He⁺ in a hard sphere with a cubic field and a magnetic field

In atomic units and without spin, H = ½(p + A)² − 2/r + 0.6(x⁴ + y⁴ + z⁴ − 3x²y² − 3y²z² − 3z²x²), with A = (−y, x, 0), in the continuum ball r < 2, with ψ = 0 at its wall. Enclose E, the lowest level with L_z ≡ 2 mod 4 and even parity in z. Levels are counted within that sector.

Bounds are rounded outwards (lower ones and floors down, upper ones up). Gaps come from the printed numbers.

Split off U = 0.6(x⁴ + y⁴ + z⁴ − 3x²y² − 3y²z² − 3z²x²) + 0.5(x² + y²), which is at least −6.4 in the ball. The rest, including L_z, separates, and local energies bound its first levels:
level | orbital (m) | at least | with U = −6.4
1 | 3d (−2) | 0.485 | −5.915
2 | 3d (2) | 4.485 | −1.915
3 | 5g (−2) | 4.919 | −1.481
4 | 4d (−2) | 6.273 | −0.127
5 | 7i (−6) | 6.462 | 0.062
6 | 5g (2) | 8.919 | 2.519
7 | 4d (2) | 10.273 | 3.873
8 | 7i (−2) | 10.462 | 4.062
9 | 9l (−6) | 13.155 | 6.755

Try f = r²(2 − r)Y(2, −2), where Y(ℓ, m) are normalized spherical harmonics with Condon–Shortley signs.
  (x⁴ + y⁴ + z⁴ − 3x²y² − 3y²z² − 3z²x²)Y(2, −2) = r⁴[(5/21)Y(2, 2) + (1/21)Y(2, −2) − (10√3/231)Y(4, 2) − (10√3/77)Y(4, −2) + (0.011231)Y(6, 2) + (5√182/429)Y(6, −2) + (5√10010/2002)Y(6, −6)], and ⟨r⁴⟩ = 672/143.
  (x² + y²)Y(2, −2) = r²[(6/7)Y(2, −2) − (2√3/21)Y(4, −2)], and ⟨r²⟩ = 112/55.
With ⟨½p²⟩ = 9/2 and ⟨1/r⟩ = 3/4, E ≤ 4.5 − 1.5 − 2 + 96/715 + 48/55 ≤ 2.007, and the variance is 13.67. Temple's bound E ≥ ⟨H⟩ − variance/(ρ − ⟨H⟩) needs a floor ρ under level 2 but above ⟨H⟩, and −1.915 is too low.

To raise it, replace U by sU − 6.4(1 − s), so that every level rises with s. A floor ρ for one level then stays valid at larger s. There, each negative root of (H − ρ)v = μ(H − ρ)²v in a basis gives a floor ρ + 1/μ for one of the levels below (Lehmann). With 200 polynomials, and each s chosen beforehand from their Ritz values:
s | floor used | new floors, from level 1 | seconds, given the matrices
0.35 | 6.755 for level 9 | −3.426, 0.576, 0.853, 2.299, 2.947, 4.856, 6.378, 6.529 | 0.01
0.55 | 6.378 for level 7 | −2.028, 1.973, 2.174, 3.668, 4.591, 6.176 | 0.01
0.7 | 6.176 for level 6 | −0.990, 3.005, 3.164, 4.691, 5.813 | 0.01
0.85 | 5.813 for level 5 | 0.040, 4.020, 4.159, 5.709 | 0.01
1 | 5.709 for level 4 | 1.062, 5.016, 5.163 | 0.01
With ρ = 5.016 as the floor for level 2, the single function f gives E ≥ 2.0070 − 13.67/3.009 ≥ −2.6. Four orthogonal functions, each normalized, do better:
function | row of H | row of H² | coefficient
r²(2 − r)Y(2, 2) | 6.007, 0.671, 0.416, −0.245 | 49.752, 8.326, 11.771, −5.796 | −2
r²(2 − r)Y(2, −2) | 0.671, 2.007, 2.389, −0.914 | 8.326, 17.696, 53.577, −12.253 | 20
r²(2 − r)(r − 7/5)Y(2, −2) | 0.416, 2.389, 9.119, −0.710 | 11.771, 53.577, 204.310, −21.257 | −5
r⁴(2 − r)Y(4, −2) | −0.245, −0.914, −0.710, 6.802 | −5.796, −12.253, −21.257, 105.319 | 1
That mixture has ⟨H⟩ ≈ 509.965/430 ≈ 1.186, ⟨H²⟩ ≈ 1090.051/430 ≈ 2.535 and variance 1.13, so 0.89 ≤ E ≤ 1.19.

Lehmann's lower bound is Temple's for the best mixture. Here it and Ritz's upper bound use polynomials in r, x, y and z that vanish at the wall, and Δ ≈ 3.95 is the distance to level 2.
degree | functions | Lehmann from 5.016 | Ritz | gap/Δ | seconds, given the matrices
3 | 2 | −2.0 | 1.9 | 0.99 | 0.003
4 | 4 | 0.91 | 1.23 | 0.081 | 0.003
5 | 8 | 0.98 | 1.14 | 0.041 | 0.003
6 | 12 | 1.01 | 1.12 | 0.028 | 0.003
7 | 20 | 1.023 | 1.083 | 0.015 | 0.004
9 | 40 | 1.0589 | 1.0633 | 0.0011 | 0.004
11 | 70 | 1.06130 | 1.06228 | 2.5e-4 | 0.005
13 | 112 | 1.062061 | 1.062116 | 1.4e-5 | 0.008
16 | 200 | 1.0621088 | 1.0621103 | 3.8e-7 | 0.02
The first floor, −1.915, is below E itself.

The best function has ⟨x⁴ + y⁴ + z⁴ − 3x²y² − 3y²z² − 3z²x²⟩ ≈ −0.448 (f has 0.224) and ⟨x² + y²⟩ ≈ 1.31 (f has 1.75), and its largest weights are 0.9628 on Y(2, −2), 0.0199 on Y(4, −2), 0.0102 on Y(2, 2), 0.0057 on Y(6, −6) and 0.0011 on Y(6, −2) (uncertified).

Scaling the applied fields:
factor | steps in s | level 2's floor before | after | lower | upper
0.1 | 1 | 2.045 | 2.705 | 2.29512 | 2.29513
0.3 | 1 | 1.165 | 3.177 | 1.94842 | 1.94843
0.7 | 4 | −0.595 | 4.236 | 1.38349 | 1.38350
1 | 5 | −1.915 | 5.016 | 1.06210 | 1.06212
1.3 | 7 | −4.001 | 2.978 | 0.81766 | 0.81769